Bosons with density-assisted hopping on the face-centred cubic lattice at filling 1/2

Each site of the infinite face-centred cubic lattice holds any number of bosons, n = b†b. A site has 12 neighbours.
H = −Σ_⟨ij⟩ K_ij + Σ u_i, with K_ij = b_i†b_j + (1/8)b_i†(n_i + n_j)b_j + h.c. and u = 10n(n − 1).
Bound e, the lowest energy per site at mean density ⟨n⟩ = 1/2.

Bounds are rounded outwards (lower ones down, upper ones up), and the tail's coefficients down. Gaps come from the printed numbers.

Anderson's bound writes H as a sum of overlapping cluster Hamiltonians h, each at least its lowest level. A chemical potential handles the density: replacing u by v = u + 7n shifts e by 3.5. Each h conserves N = Σ n, so small N can be diagonalized (levels at or near the minimum are rounded down, to certified floors). For the tail of large N, h is bounded by a sum of one-site floors, since K_ij ≤ κ_i + κ_j with κ = (7/8)n + ¼n².
A bond has h = −K₁₂ + (1/12)(v₁ + v₂). On |1, 1⟩, |2, 0⟩ (symmetrized) it is [7/6, −9/4; −9/4, 17/6]. For N = 0…3 the lowest levels are 0, −0.4167, −0.399, 0.201. For whole n the floor is (7/12)n² − 1.125n ≥ 0.7n − 79/60 on each end, so h ≥ 0.7N − 79/30, which is at least 0.1666 from N = 4 on. So e ≥ −3.5 + 6 × (−0.4167) ≥ −6.001.

For the star of bonds around a site, let h be 0.52u + 3.97n at the centre, plus the mean of 0.48u + 3.94n − 6K over its 12 neighbours. For N = 0…10 the lowest levels are 0, −0.364, −0.641, −0.85, −1.001, −1.1, −1.1481, −1.1485, −1.101, −1.007, −0.863, and none is below −0.671 from there to N = 25. For whole n the floor is 3.7n² − 6.48n ≥ 0.7n − 3.48 on the centre and 0.275n² − 0.50917n ≥ 0.7n − 1.31834 on each of 12 tips, so h ≥ 0.7N − 19.301, which is at least −1.101 from N = 26 on. The stars add up to H with u replaced by u + 7.91n, so e ≥ −3.955 − 1.1485 ≥ −5.104.

Trial states bound e from above. The best Gutzwiller product of one-site states that was found has probabilities P(0), P(1), … ≈ 0.553, 0.396, 0.049, 0.002, <0.001, … with |⟨b⟩| = 0.68. From its unrounded amplitudes, on-site energy 1.1113 and hopping −6.0752 give e ≤ −4.963. Products of clusters of 2 sites, holding 1/12 of the bonds, give −4.965. Those of 3 sites, holding 1/6 of the bonds, give −4.967. Those of 4 sites, holding 1/4 of the bonds, give −4.968.

In the table, a cluster's bonds first have equal weights within a class, each with its share of its ends. Then each u, n and bond gets its own weight. The chemical potential is optimized for every entry. Sectors up to the listed N are certified one by one, on symmetric states, which hold the lowest level by Perron–Frobenius. A 4-clique is four mutually bonded sites, and also counts as two triangles on one bond. Gaps from the reweighted bounds to −4.968 are relative to T = 6.07, the size of the hopping energy in the cluster product.
clusters | sites | N ≤ | states in the largest sector | e ≥ (equal) | e ≥ (reweighted) | gap | seconds
bonds | 2 | 24 | 13 | −6.001 | −6.001 | 17% | 0.04
triangles | 3 | 7 | 8 | −5.485 | −5.485 | 8.5% | 0.02
4-cliques | 4 | 8 | 15 | −5.453 | −5.453 | 8.0% | 0.03
two triangles on one bond | 4, 4, 4 | 8 | 55 | −5.456 | −5.453 | 8.0% | 0.2
stars | 13 | 30 | 24064 | −5.104 | −5.104 | 2.2% | 14

For the stars, leaving the weights of n or of u unoptimized gives −5.104 or −5.104. With all weights free, also making equivalent sites agree on every P(n) up to n = 4 adds nothing visible. At the reweighted optimum (−5.104) the 13-site cluster has N = 6 and 7 with weights 0.50 and 0.50, and P(n) ≈ 0.547, 0.408, 0.044, 0.001, <0.001, … on a site of degree 12, against 0.553, 0.397, 0.048, 0.002, <0.001, … in the cluster product. Thus −5.104 ≤ e ≤ −4.968.

With the hopping scaled by s, using reweighted 4-cliques:
s | e ≥ | Gutzwiller e ≤ | its largest |⟨b⟩|
1/4 | −1.155 | −0.903 | 0.58
1/2 | −2.506 | −2.096 | 0.64
3/4 | −3.955 | −3.479 | 0.67
5/4 | −6.981 | −6.506 | 0.69
As e is concave in s, the true hopping energy at s = 1 is at least (−6.981 + 4.968)/0.25 = −8.052 and at most (−4.968 + 1.155)/0.75 = −5.084.